Temple and Schur bounds for Fe₄ as a triangle with a dangling site

All 4 sites are Fe³⁺ (s = 5/2). H = Σ J Sᵢ·Sⱼ over 4 bonds (model values, cm⁻¹):
J = 18 on 1–2
J = 10 on 1–3, 3–4
J = 8 on 2–3
Bound E(S), the lowest energy of total spin S, and find the ground state's spin.

Bounds are rounded outwards (lower ones down, upper ones up), and the squared elements w and the terms of Schur's sum are rounded up. Errors and differences come from the printed numbers.

With S(…) summing spins, H is H₀ = 18 S₁·S₂ + 10 S(1,2,4)·S₃ plus V = −2 S₂·S₃. If S(1,2) and S(1,2,4) have spins a and b, H₀ has Kambe's levels ε = 9 a(a+1) − 5 b(b+1) + 5 S(S+1) − 201.25. Also −2 S₂·S₃ ≥ −2×(5/2)×(5/2) = −12.5.

By Weyl, a sector's nth level is at least its nth ε − 12.5; ρ is this bound for n = 2. Its first Kambe state has ⟨H⟩ = η ≥ E, where each bond of V adds J × projection factors × the dot product of the groups it joins. V's squared elements w to other states follow from 6j symbols, and only nonzero ones are listed. Temple gives E ≥ η − Σw/(ρ − η) if η < ρ. The Schur complement gives E ≥ L if L < ρ and Σ w/(ε − 12.5 − L) ≤ η − L.

S = 1, 15 multiplets: (a, b) = (1, 7/2) at ε = −252, (0, 5/2) at −235, (1, 5/2) at −217, (2, 7/2) at −216, …
  η = −252 − 2×(1/7)×(−45/4) = −3483/14, between −248.786 and −248.785, and ρ = −247.5.
  To (0, 5/2) at −235: w = 2²×25/9 < 11.12
  To (1, 5/2) at −217: w = 2²×25/147 < 0.6803
  To (2, 7/2) at −216: w = 2²×450/49 < 36.74
  To (2, 5/2) at −181: w = 2²×80/441 < 0.7257
  Temple: E ≥ −248.786 − 49.266/1.285 ≥ −287.13, worse than Weyl's −264.5.
  Schur: L = −252.56 works, as 11.12/5.06 + 0.6803/23.06 + 36.74/24.06 + 0.7257/59.06 ≤ 2.198 + 0.03 + 1.528 + 0.013 = 3.769 ≤ 3.774.

S = 0, 6 multiplets: (a, b) = (0, 5/2) at ε = −245, (1, 5/2) at −227, (2, 5/2) at −191, (3, 5/2) at −137, …
  η = −245 + 0 = −245, and ρ = −239.5.
  To (1, 5/2) at −227: w = 2²×1225/48 < 102.1
  Temple: E ≥ −245 − 102.1/5.5 ≥ −263.57, worse than Weyl's −257.5.
  Schur: L = −252.73 works, as 102.1/13.23 ≤ 7.718 ≤ 7.73.

S = 2, 21 multiplets: (a, b) = (2, 9/2) at ε = −241, (1, 7/2) at −232, (0, 5/2) at −215, (1, 5/2) at −197, …
  η = −241 − 2×(2/9)×(−55/4) = −2114/9, between −234.889 and −234.888, and ρ = −244.5.
  To (1, 7/2) at −232: w = 2²×40/9 < 17.78
  To (2, 7/2) at −196: w = 2²×125/324 < 1.544
  To (3, 9/2) at −187: w = 2²×1375/336 < 16.37
  To (3, 7/2) at −142: w = 2²×5/84 < 0.2381
  Temple fails, as η ≥ ρ.
  Schur: L = −246.14 works, as 17.78/1.64 + 1.544/37.64 + 16.37/46.64 + 0.2381/91.64 ≤ 10.842 + 0.042 + 0.351 + 0.003 = 11.238 ≤ 11.251.

Diagonalization certifies −250.77920 ≤ E(1) ≤ −250.77919. Errors from that upper end, relative to η − E ≈ −248.785 + 250.77919 = 1.99419, with Schur and Ritz keeping the lowest Kambe states exactly:
  Weyl: ≥ −264.5 (688%)
  Temple: ≥ −287.13 (1823%)
  1 state: ≥ −252.56 (89%), ≤ −248.785 (100%)
  2 states: ≥ −251.50 (36%), ≤ −249.54 (62%)
  3 states: ≥ −251.46 (34%), ≤ −249.81 (49%)
  5 states: ≥ −250.7814 (0.11%), ≤ −250.7701 (0.46%)
  9 states: ≥ −250.77920 (<0.01%), ≤ −250.77917 (<0.01%)
With the true second level, about −237.84, in place of ρ, Temple's formula would give −248.785 − 49.266/10.945 ≈ −253.29, an error of 126%.

For other spins Weyl gives E(3) ≥ −224.5 from (3, 11/2), E(4) ≥ −184.5 from (3, 11/2), E(5) ≥ −134.5 from (3, 11/2), and no less for the rest. That leaves S = 0 and 1 open. With every sector diagonalized, E(1) ≤ −250.77919 and any other spin has E ≥ −249.551, so 1 is lowest, by at least 1.22819 cm⁻¹.